A particle in a polyiamond of 16 triangles

·· ·· ▼A ▲B ·· ··
·· ·· ▲C ▼D ▲E ··
▼F ▲G ▼H ▲I ▼J ▲K
▲L ▼M ▲N ▼O ·· ▼P

These equilateral triangles of side 1 are joined along their common edges. Bound the lowest eigenvalue λ₁ of the continuum −∇² with hard walls. How much must be known about the higher levels?

Bounds are rounded outwards (lower ones down, upper ones up), and the tabulated levels μ are rounded down and Ritz values up. Gaps come from the printed bounds.

The area is 4√3, so Faber–Krahn gives λ₁ ≥ 2.622. Along the three lattice directions, chord lengths ℓ are at most (4, 3, 3) in J; (4, 4, 2) in D; (4, 3, 2) in E, G and H. Each chord costs at least π²/ℓ², |∇ψ|² is 2/3 of the three squared derivatives' sum, and no triangle, listed or not, has a smaller Σ1/ℓ² than the first, so λ₁ ≥ (2π²/3)(1/16 + 1/9 + 1/9) ≥ 1.873.

Crouzeix–Raviart functions are linear on each triangle and match only at edge midpoints. Their lowest level μ obeys μu = 16u − 4s, where s sums u over the other edges of an edge's two triangles. By Collatz–Wielandt, the largest s/u for any positive u on the 17 inner edges bounds μ from below:

edge | u | s | s/u ≤
AB | 8 | 25 | 3.125
BD | 25 | 8 + 38 + 34 = 80 | 3.200
CD | 38 | 25 + 62 + 34 = 121 | 3.185
CH | 62 | 38 + 76 + 83 = 197 | 3.178
DE | 34 | 25 + 38 + 46 = 109 | 3.206
EJ | 46 | 34 + 71 + 41 = 146 | 3.174
FG | 42 | 76 + 57 = 133 | 3.167
GH | 76 | 62 + 42 + 57 + 83 = 244 | 3.211
GM | 57 | 42 + 76 + 29 + 36 = 183 | 3.211
HI | 83 | 62 + 76 + 71 + 57 = 266 | 3.205
IJ | 71 | 46 + 83 + 57 + 41 = 227 | 3.198
IO | 57 | 83 + 71 + 29 = 183 | 3.211
JK | 41 | 46 + 71 + 13 = 130 | 3.171
KP | 13 | 41 | 3.154
LM | 29 | 57 + 36 = 93 | 3.207
MN | 36 | 57 + 29 + 29 = 115 | 3.195
NO | 29 | 57 + 36 = 93 | 3.207

So μ ≥ 16 − 4×61/19 = 60/19, from GH, GM and IO. Liu's bound 1/λ₁ ≤ 1/μ + (0.1893h)² allows for what such functions miss on triangles of side h. With h = 1 it gives λ₁ ≥ 2.836. From above, take a continuous piecewise linear ψ with these values on the lattice with h = 1/2, where dots lie on the wall:

         ·   ·   ·
           ·   1   ·
             ·   4   ·
           ·   9   8   ·
 ·   ·   ·  12  15   9   ·
   ·   5  13  18  13   5   ·
     ·  10  15  12   ·   1   ·
   ·   4   8   8   ·   ·   ·
 ·   ·   ·   ·   ·       ·

With Σψ² = 1938 and Σψψ′ = 4395 over neighbouring pairs, λ₁ ≤ 32(5814 − 4395)/(5814 + 4395) ≤ 4.448. On finer meshes, the same two methods give:

h | edges | μ | lower | upper | gap/upper | time
1/2 | 82 | 3.6945 | 3.576 | 4.444 | 20% | 9 ms
1/4 | 356 | 3.8675 | 3.834 | 4.113 | 6.8% | 20 ms
1/8 | 1480 | 3.930 | 3.921 | 4.016 | 2.4% | 40 ms
1/16 | 6032 | 3.953 | 3.950 | 3.985 | 0.88% | 0.2 s (also bounding λ₂ to λ₅)

The finest mesh also proves λ₂ ≥ ρ = 7.35. For a normalized trial state u of energy Λ < ρ and a field σ with div σ = −Λu, let η² = ∫|σ − ∇u|². Lehmann–Goerisch gives 1/λ₁ ≤ 1/Λ + ρη²/(Λ²(ρ − Λ)).

degree | triangles | η² | lower | upper Λ | gap/upper | time
2 | 64 | 0.0553 | 3.88 | 4.008 | 3.2% | 10 ms
4 | 64 | 0.013 | 3.947 | 3.976 | 0.73% | 20 ms
2 | 144, graded | 0.00994 | 3.954 | 3.9765 | 0.57% | 20 ms
4 | 224, graded | 6.2×10⁻⁵ | 3.96726 | 3.967403 | 0.0036% | 30 ms

Keep degree 4 without grading, whose lowest Ritz values are 3.976, 7.384, 11.20 and 13.41. With n states, ρ must bound level n + 1 and exceed the n-th of these.

n | source of ρ | ρ | λ₁ ≥ | gap/3.976
1 | two equal discs (Krahn–Szegő) | 5.24 | 3.923 | 1.3%
1 | h = 1/2 | 6.48 | 3.942 | 0.86%
1 | h = 1/4 | 7.11 | 3.946 | 0.75%
1 | h = 1/16 | 7.35 | 3.947 | 0.73%
2 | h = 1/16 | 11.0 | 3.955 | 0.53%
4 | h = 1/16 | 14.3 | 3.957 | 0.48%